Kerr modes with hopping on two triangles that share a side

The a are boson annihilation operators, with no limit on the numbers n = a†a. Enclose the lowest eigenvalue E₀ of
  (a) H = a₁†a₁ + a₂†a₂ + a₃†a₃ + a₄†a₄ + a₁†²a₁² + a₂†²a₂² + a₃†²a₃² + a₄†²a₄² − (3a₁ + 8a₂ + 8a₃ + 3a₄ + a₂†a₁ + 3a₃†a₁ + 3a₃†a₂ + 3a₄†a₂ + a₄†a₃ + h.c.)
  (b) H = −2a₁†a₁ + 2a₂†a₂ + 2a₃†a₃ + 2a₄†a₄ + a₁†²a₁² + 3a₂†²a₂² + 3a₃†²a₃² + a₄†²a₄² − (8a₁ + 3a₂ + 3a₃ + 8a₄ + a₂†a₁ + a₃†a₁ + a₃†a₂ + 4a₄†a₂ + 4a₄†a₃ + h.c.)
  (c) H = 2a₁†²a₁² + a₂†²a₂² + a₃†²a₃² + 2a₄†²a₄² − (3a₁ + 3a₂ + 3a₃ + 3a₄ + 6a₂†a₁ + 6a₃†a₁ + 6a₃†a₂ + 6a₄†a₂ + 6a₄†a₃ + h.c.)
  (d) H = 4a₁†a₁ + 2a₂†a₂ + 2a₃†a₃ + 4a₄†a₄ + 2a₁†²a₁² + a₂†²a₂² + a₃†²a₃² + 2a₄†²a₄² − (8a₁ + 8a₂ + 8a₃ + 8a₄ + a₂†a₁ + a₃†a₁ + 4a₃†a₂ + a₄†a₂ + a₄†a₃ + h.c.)

Bounds are rounded outwards (lower ones down, upper ones up). Percentages come from the rounded numbers as printed.

(a) With |A|² = A†A, put each term that changes the n's into a square:
  (1/6)|3a₁ − 2a₂|² = (3/2)a₁†a₁ + (2/3)a₂†a₂ − (a₂†a₁ + h.c.)
  (1/4)|4a₁ − 3a₃|² = 4a₁†a₁ + (9/4)a₃†a₃ − (3a₃†a₁ + h.c.)
  3|a₂ − a₃|² = 3a₂†a₂ + 3a₃†a₃ − (3a₃†a₂ + h.c.)
  (1/4)|3a₂ − 4a₄|² = (9/4)a₂†a₂ + 4a₄†a₄ − (3a₄†a₂ + h.c.)
  (1/6)|2a₃ − 3a₄|² = (2/3)a₃†a₃ + (3/2)a₄†a₄ − (a₄†a₃ + h.c.)
  (3/2)|−2 + a₁|² = 6 + (3/2)a₁†a₁ − (3a₁ + h.c.)
  4|−2 + a₂|² = 16 + 4a₂†a₂ − (8a₂ + h.c.)
  4|−2 + a₃|² = 16 + 4a₃†a₃ − (8a₃ + h.c.)
  (3/2)|−2 + a₄|² = 6 + (3/2)a₄†a₄ − (3a₄ + h.c.)
Since a†²a² = n(n − 1), what is left is −44 and a function of each whole number n:
  n₁(n₁ − 1) − 6n₁ ≥ −12, at n₁ = 3
  n₂(n₂ − 1) − (107/12)n₂ ≥ −295/12, at n₂ = 5
  n₃(n₃ − 1) − (107/12)n₃ ≥ −295/12, at n₃ = 5
  n₄(n₄ − 1) − 6n₄ ≥ −12, at n₄ = 3
The squares are nonnegative, so adding all this gives E₀ ≥ −703/6 ≥ −117.1667.

For an upper bound, take coherent states with α = (1.6, 2.2, 2.2, 1.6), which replace each a and a† by its α. Then ⟨H⟩ = 2.56 + 4.84 + 4.84 + 2.56 + 6.5536 + 23.4256 + 23.4256 + 6.5536 − 6·1.6 − 16·2.2 − 16·2.2 − 6·1.6 − 2·3.52 − 6·3.52 − 6·4.84 − 6·3.52 − 2·3.52 = −100.2016.

Hence −117.1667 ≤ E₀ ≤ −100.2016, a gap of 17% of the trial energy's depth below the vacuum (at 0).

(b) Take
  (1/6)|2a₁ − 3a₂|² = (2/3)a₁†a₁ + (3/2)a₂†a₂ − (a₂†a₁ + h.c.)
  (1/6)|2a₁ − 3a₃|² = (2/3)a₁†a₁ + (3/2)a₃†a₃ − (a₃†a₁ + h.c.)
  |a₂ − a₃|² = a₂†a₂ + a₃†a₃ − (a₃†a₂ + h.c.)
  (2/3)|3a₂ − 2a₄|² = 6a₂†a₂ + (8/3)a₄†a₄ − (4a₄†a₂ + h.c.)
  (2/3)|3a₃ − 2a₄|² = 6a₃†a₃ + (8/3)a₄†a₄ − (4a₄†a₃ + h.c.)
  4|−2 + a₁|² = 16 + 4a₁†a₁ − (8a₁ + h.c.)
  (1/2)|−3 + 2a₂|² = 9/2 + 2a₂†a₂ − (3a₂ + h.c.)
  (1/2)|−3 + 2a₃|² = 9/2 + 2a₃†a₃ − (3a₃ + h.c.)
  4|−2 + a₄|² = 16 + 4a₄†a₄ − (8a₄ + h.c.)
What is left is −41 and
  n₁(n₁ − 1) − (22/3)n₁ ≥ −52/3, at n₁ = 4
  3n₂(n₂ − 1) − (17/2)n₂ ≥ −11, at n₂ = 2
  3n₃(n₃ − 1) − (17/2)n₃ ≥ −11, at n₃ = 2
  n₄(n₄ − 1) − (22/3)n₄ ≥ −52/3, at n₄ = 4
So E₀ ≥ −293/3 ≥ −97.6667.

For an upper bound, take coherent states with α = (2, 1.2, 1.2, 2). Then ⟨H⟩ = −2·4 + 2·1.44 + 2·1.44 + 2·4 + 16 + 3·2.0736 + 3·2.0736 + 16 − 16·2 − 6·1.2 − 6·1.2 − 16·2 − 2·2.4 − 2·2.4 − 2·1.44 − 8·2.4 − 8·2.4 = −79.0784.

Hence −97.6667 ≤ E₀ ≤ −79.0784, a gap of 24% of the trial energy's depth below the vacuum (at 0).

(c) Take
  (1/2)|4a₁ − 3a₂|² = 8a₁†a₁ + (9/2)a₂†a₂ − (6a₂†a₁ + h.c.)
  (1/2)|4a₁ − 3a₃|² = 8a₁†a₁ + (9/2)a₃†a₃ − (6a₃†a₁ + h.c.)
  6|a₂ − a₃|² = 6a₂†a₂ + 6a₃†a₃ − (6a₃†a₂ + h.c.)
  (1/2)|3a₂ − 4a₄|² = (9/2)a₂†a₂ + 8a₄†a₄ − (6a₄†a₂ + h.c.)
  (1/2)|3a₃ − 4a₄|² = (9/2)a₃†a₃ + 8a₄†a₄ − (6a₄†a₃ + h.c.)
  (3/2)|−2 + a₁|² = 6 + (3/2)a₁†a₁ − (3a₁ + h.c.)
  |−3 + a₂|² = 9 + a₂†a₂ − (3a₂ + h.c.)
  |−3 + a₃|² = 9 + a₃†a₃ − (3a₃ + h.c.)
  (3/2)|−2 + a₄|² = 6 + (3/2)a₄†a₄ − (3a₄ + h.c.)
What is left is −30 and
  2n₁(n₁ − 1) − (35/2)n₁ ≥ −95/2, at n₁ = 5
  n₂(n₂ − 1) − 16n₂ ≥ −72, at n₂ = 8
  n₃(n₃ − 1) − 16n₃ ≥ −72, at n₃ = 8
  2n₄(n₄ − 1) − (35/2)n₄ ≥ −95/2, at n₄ = 5
So E₀ ≥ −269.

For an upper bound, take coherent states with α = (2, 2.8, 2.8, 2). Then ⟨H⟩ = 2·16 + 61.4656 + 61.4656 + 2·16 − 6·2 − 6·2.8 − 6·2.8 − 6·2 − 12·5.6 − 12·5.6 − 12·7.84 − 12·5.6 − 12·5.6 = −233.5488.

Hence −269 ≤ E₀ ≤ −233.5488, a gap of 15% of the trial energy's depth below the vacuum (at 0).

(d) Take
  (1/6)|3a₁ − 2a₂|² = (3/2)a₁†a₁ + (2/3)a₂†a₂ − (a₂†a₁ + h.c.)
  (1/6)|3a₁ − 2a₃|² = (3/2)a₁†a₁ + (2/3)a₃†a₃ − (a₃†a₁ + h.c.)
  4|a₂ − a₃|² = 4a₂†a₂ + 4a₃†a₃ − (4a₃†a₂ + h.c.)
  (1/6)|2a₂ − 3a₄|² = (2/3)a₂†a₂ + (3/2)a₄†a₄ − (a₄†a₂ + h.c.)
  (1/6)|2a₃ − 3a₄|² = (2/3)a₃†a₃ + (3/2)a₄†a₄ − (a₄†a₃ + h.c.)
  (4/3)|−3 + 2a₁|² = 12 + (16/3)a₁†a₁ − (8a₁ + h.c.)
  4|−2 + a₂|² = 16 + 4a₂†a₂ − (8a₂ + h.c.)
  4|−2 + a₃|² = 16 + 4a₃†a₃ − (8a₃ + h.c.)
  (4/3)|−3 + 2a₄|² = 12 + (16/3)a₄†a₄ − (8a₄ + h.c.)
What is left is −56 and
  2n₁(n₁ − 1) − (13/3)n₁ ≥ −14/3, at n₁ = 2
  n₂(n₂ − 1) − (22/3)n₂ ≥ −52/3, at n₂ = 4
  n₃(n₃ − 1) − (22/3)n₃ ≥ −52/3, at n₃ = 4
  2n₄(n₄ − 1) − (13/3)n₄ ≥ −14/3, at n₄ = 2
So E₀ ≥ −100.

For an upper bound, take coherent states with α = (1.2, 2, 2, 1.2). Then ⟨H⟩ = 4·1.44 + 2·4 + 2·4 + 4·1.44 + 2·2.0736 + 16 + 16 + 2·2.0736 − 16·1.2 − 16·2 − 16·2 − 16·1.2 − 2·2.4 − 2·2.4 − 8·4 − 2·2.4 − 2·2.4 = −85.7856.

Hence −100 ≤ E₀ ≤ −85.7856, a gap of 17% of the trial energy's depth below the vacuum (at 0).